Delsarte–Yudin and Cohn–Woo three-point bounds for 30 axes on ℝP¹¹ with the Riesz repulsion 1/r²

N = 30 undirected axes in ℝ¹² act as classical particles. Two at an angle θ have the distance r = sin θ. The energy E sums 1/r² over all 435 pairs, and E₀ is its minimum.

Bounds are rounded outwards (lower ones down, upper ones up). The percentages that pairs and triples leave or close come from the printed bounds.

With t = cos²θ, a pair has f(t) = 1/(1 − t). The zonal polynomials of ℝP¹¹ are P₁ = (12t − 1)/11, P₂ = (224t² − 84t + 3)/143, P₃ = (384t³ − 288t² + 48t − 1)/143, P₄ = (12672t⁴ − 14784t³ + 5040t² − 504t + 7)/2431, … By the addition theorem, each structure factor S_k = 1 + (1/15) Σ_pairs P_k(t) is a sum of squares. For h = Σ c_k P_k,
E = 450 c₀ − 15 h(1) + Σ_pairs (f − h) + 15 Σ_(k≥1) c_k S_k,
so E₀ ≥ 450 c₀ − 15 h(1) if h ≤ f and c₁, c₂, … ≥ 0.

Where should h touch f? The uniform moments are ⟨t^j⟩ = 1/12, 1/56, … If S₁ to S_m vanished, a particle's 29 partners would have Σ t^j = 30⟨t^j⟩ − 1 = 3/2, −13/28, … up to j = m. Rule m, the Gauss or Radau quadrature for these sums, puts w partners at each root t of a polynomial. As f's derivatives are nonnegative, its Hermite interpolant there is an h ≤ f. Each has c_k ≥ 0, and proves E₀ ≥ 15 Σ w f. The last column is the rule's own 1 + Σ w P_(m+1)(t), which no real configuration can make negative. All entries are calculated from the unrounded t and w.
m | polynomial | t (w) | f(t) | lower bound | S_(m+1)
1 | 58t − 3 | 0.052 (29) | 1.055 | 458.727 | 0.85
At m = 2, the rule has a root outside (0, 1). Rule 1 has S₃ = 1.2, S₄ = 0.91, S₅ = 1.0, S₆ = 0.98, S₇ = 1.0, and nothing negative up to k = 12, so by duality those degrees add nothing.

The tangent at t = 0.05 is, to 5 decimals,
h = 1.05263 + 1.10803(t − 0.05)
= 0.99723 + 1.10803t
= 1.08957 + 1.0157 P₁.
Here f − h = (t − 0.05)² f⁽²⁾(ξ)/2 ≥ 0, h(1) = 2.1053 and E₀ ≥ 458.72.

Rule 1 needs equiangular axes with Σ_z (x·z)(z·y) = (5/2) x·y. Among the 28 triangles on a pair, positive minus negative products of cosines would number (1/2)/√t = 2.1985, so 15.099 would be positive, which isn't an integer. About one particle, each of its partners would see others at azimuthal cosines 0.185 (×15.099), −0.294 (×12.901), so (from the unrounded values) their structure factors on S¹⁰ would start 0, 0, 1, 0.82, 1.11, 1.17.

For three distinct particles x, y, z let u = x·y, v = x·z, p = y·z − uv and q = (1 − u²)(1 − v²). The zonal polynomials of the azimuths about x become Q₀ = 1, Q₁ = p, Q₂ = (11p² − q)/10, Q₃ = (13p³ − 3pq)/10, Q₄ = (65p⁴ − 26p²q + q²)/40, Q₅ = (17p⁵ − 10p³q + pq²)/8, … Averaged over triples, for i, j of the parity of k, M_k[i, j] = 28⟨u^i v^j Q_k⟩ + ⟨u^(i+j) (1 − u²)^k⟩ is positive semidefinite, by the same addition theorem, and the Gram determinant requires q ≥ p². A semidefinite program adds this up to total degree D, and interval arithmetic verifies its bound.
D | moments | nearest shells t (w) with w > 0.06, uncertified | lower bound | seconds
8 | 14 | 0.05 (29) | no gain | 0.3
12 | 33 | 0.05 (29) | no gain | 0.3
16 | 63 | 0.05 (29) | no gain | 0.8
20 | 107 | 0.05 (29) | no gain | 9.2

The best of 1000 numerical descents has, numerically, 30 inequivalent sites, with t from 4×10⁻⁵ to 0.086. Its verified energy gives 458.727 ≤ E₀ ≤ 458.884. Random positions average 483.33, so the correlation energy (the amount that the upper bound saves) is 24.45. Pairs alone leave 0.64% of the correlation energy. Triples close 0% of that at D = 8, 0% at D = 12, 0% at D = 16 and 0% at D = 20, leaving 0.64%.